Free energy of the Ising antiferromagnet on the hexagonal close-packed lattice with two types of bond

The infinite hexagonal close-packed lattice has sites A and B in each cell (x,y,z). With a bare letter meaning cell 0, the bonds of type 1 are the translates of A–B, A–B(1,0,0), A–B(0,1,0), A–B(0,0,−1), A–B(1,0,−1) and A–B(0,1,−1); those of type 2 are the translates of A–A(1,0,0), A–A(0,1,0), A–A(1,−1,0), B–B(1,0,0), B–B(0,1,0) and B–B(1,−1,0). Each site has a spin + or −, and δᵢⱼ is 1 for equal spins and 0 otherwise. The Boltzmann weight has a factor (4/5)^δᵢⱼ for each bond of type 1 and (5/6)^δᵢⱼ for each bond of type 2. Up to a shift of the energy's zero, that is H = −ΣJσᵢσⱼ with βJ₁ = −0.112 and βJ₂ = −0.091. Z sums these weights on a box of N sites with free boundaries. Bound p = lim (ln Z)/N, which is −βf per site.

Bounds are rounded outwards (lower ones down, upper ones up). Gaps and percentages come from the printed numbers, unless stated otherwise.

The best product state found is uniform. By Gibbs–Bogoliubov, p is at least any state's entropy plus its mean log weight, here ln 2 + (3/2) ln(4/5) + (3/2) ln(5/6), so p ≥ 0.0849.

Order the sites by z, then y, then x, then letter, and write the weight as a product of one factor W per site, which depends on that site and on a few earlier ones, its shield. Summing over the last site turns its W into a number R(shield), and so on backwards, so each site multiplies Z by between min R and max R. Moving a positive factor from some sites in one W to their translates in another leaves p unchanged, and can make R more even. Each site is numbered 0, and its shield 1, 2, … is the first k of its list.
A: A(−1,0,0), A(1,−1,0), A(0,−1,0), B(0,1,−1), B(1,0,−1), B(0,0,−1), B(1,−1,0), B(1,1,−1), B(−1,0,0), B(2,−1,0), B(0,2,−1), B(−1,2,−1), B(0,−1,0)
B: A, B(−1,0,0), A(−1,0,0), B(1,−1,0), B(0,−1,0), A(0,−1,0), B(2,−1,0), A(1,−1,0), B(0,1,−1), B(−1,1,−1), B(−1,2,−1), B(1,1,−1), B(−2,0,0)
Shield states are listed up to reversing all spins.

With nothing moved, only the sites that interact with site 0 matter.
A: W = (4/5)^(δ₀₄ + δ₀₅ + δ₀₆) · (5/6)^(δ₀₁ + δ₀₂ + δ₀₃). The 32 sums run from R(++−+−−) = 0.556 + 0.533 = 1.089 to R(++++++) = 0.296 + 1 = 1.296.
B: W = (4/5)^(δ₀₁ + δ₀₃ + δ₀₆) · (5/6)^(δ₀₂ + δ₀₄ + δ₀₅). The 32 sums run from R(+++−−−) = 0.533 + 0.556 = 1.089 to R(++++++) = 0.296 + 1 = 1.296.
Hence, rounding outwards, 1.088 × 1.088 ≤ e^(2p) ≤ 1.297 × 1.297, and 0.084 ≤ p ≤ 0.261.

At k = 6, move factors from 2,5 of A to 0,4 of A; 4,5 of A to 0,4 of B; 4,6 of A to 0,5 of B; 1,3 of B to 0,1 of A; 1,6 of B to 0,3 of A and 2,3 of B to 0,1 of B.
A: W = (4/5)^(δ₀₄ + δ₀₅ + δ₀₆) · (5/6)^(δ₀₁ + δ₀₂ + δ₀₃) · (28/27)^(δ₀₄ − δ₂₅) · (21/22)^(−δ₀₁ + δ₄₅) · (22/23)^(−δ₀₃ + δ₄₆). The 32 sums run from R(+−+−−−) = 0.6696 + 0.3896 ≈ 1.059 to R(+++−++) = 0.391 + 0.800 = 1.191.
B: W = (4/5)^(δ₀₁ + δ₀₃ + δ₀₆) · (5/6)^(δ₀₂ + δ₀₄ + δ₀₅) · (22/21)^(δ₀₄ − δ₁₃) · (23/22)^(δ₀₅ − δ₁₆) · (28/27)^(δ₀₁ − δ₂₃). The 32 sums run from R(+++−−+) = 0.3896 + 0.6696 ≈ 1.059 to R(+−−−−−) = 0.800 + 0.391 = 1.191.
Hence, rounding outwards, 1.059 × 1.059 ≤ e^(2p) ≤ 1.192 × 1.192, and 0.057 ≤ p ≤ 0.176.

Next, arbitrary moved factors are optimized for each side separately, the lower one by a local search. The upper bound is then the Markov entropy decomposition, which replaces the entropy per site by that of a site given its shield. Gaps are relative to Δ = p − 0.0849, the gain over uniformly random states, which is 0.0251 at the midpoint of the best bounds.
k | shield states | p ≥ | p ≤ | gap/Δ | time
6 | 64 | 0.085 | 0.133 | 191% | 0.07 s
7 | 128 | 0.086 | 0.129 | 171% | 0.1 s
8 | 256 | 0.091 | 0.125 | 135% | 0.1 s
9 | 512 | 0.093 | 0.124 | 124% | 0.3 s
10 | 1,024 | 0.096 | 0.122 | 104% | 0.4 s
11 | 2,048 | 0.098 | 0.121 | 92% | 2 s
12 | 4,096 | 0.100 | 0.120 | 80% | 4 s
13 | 8,192 | 0.101 | 0.119 | 72% | 15 s

The Bethe approximation, 0.1160, is not excluded by the bounds. At k = 9, the upper bound is 0.261 with nothing moved, no better with one-site factors and 0.124 with pairs, as with all factors. Leaving one site that doesn't interact with site 0 out of a k = 9 shield raises the unrounded upper bound by these shares of Δ: for A, B(1,−1,0) 12%, B(1,1,−1) 8.2%, B(−1,0,0) 0.14%; for B, B(2,−1,0) 7.6%, A(1,−1,0) 11%, B(0,1,−1) 6.8%.

The local distribution that attains the k = 13 upper bound has, uncertified, ⟨δᵢⱼ⟩ = 0.449 on type 1 and ⟨δᵢⱼ⟩ = 0.452 on type 2, against 0.500 and 0.500 in the product state. With the weight (5/6)^(δᵢⱼ) changed to w^(δᵢⱼ), w = 25/36 gives p ≤ −0.120 and w = 1 gives p ≤ 0.380. As p is convex in ln w, with slope 3⟨δᵢⱼ⟩ on type 2, chords to p ≥ 0.101 prove 0.40 ≤ ⟨δᵢⱼ⟩ ≤ 0.52, averaged over bonds of type 2.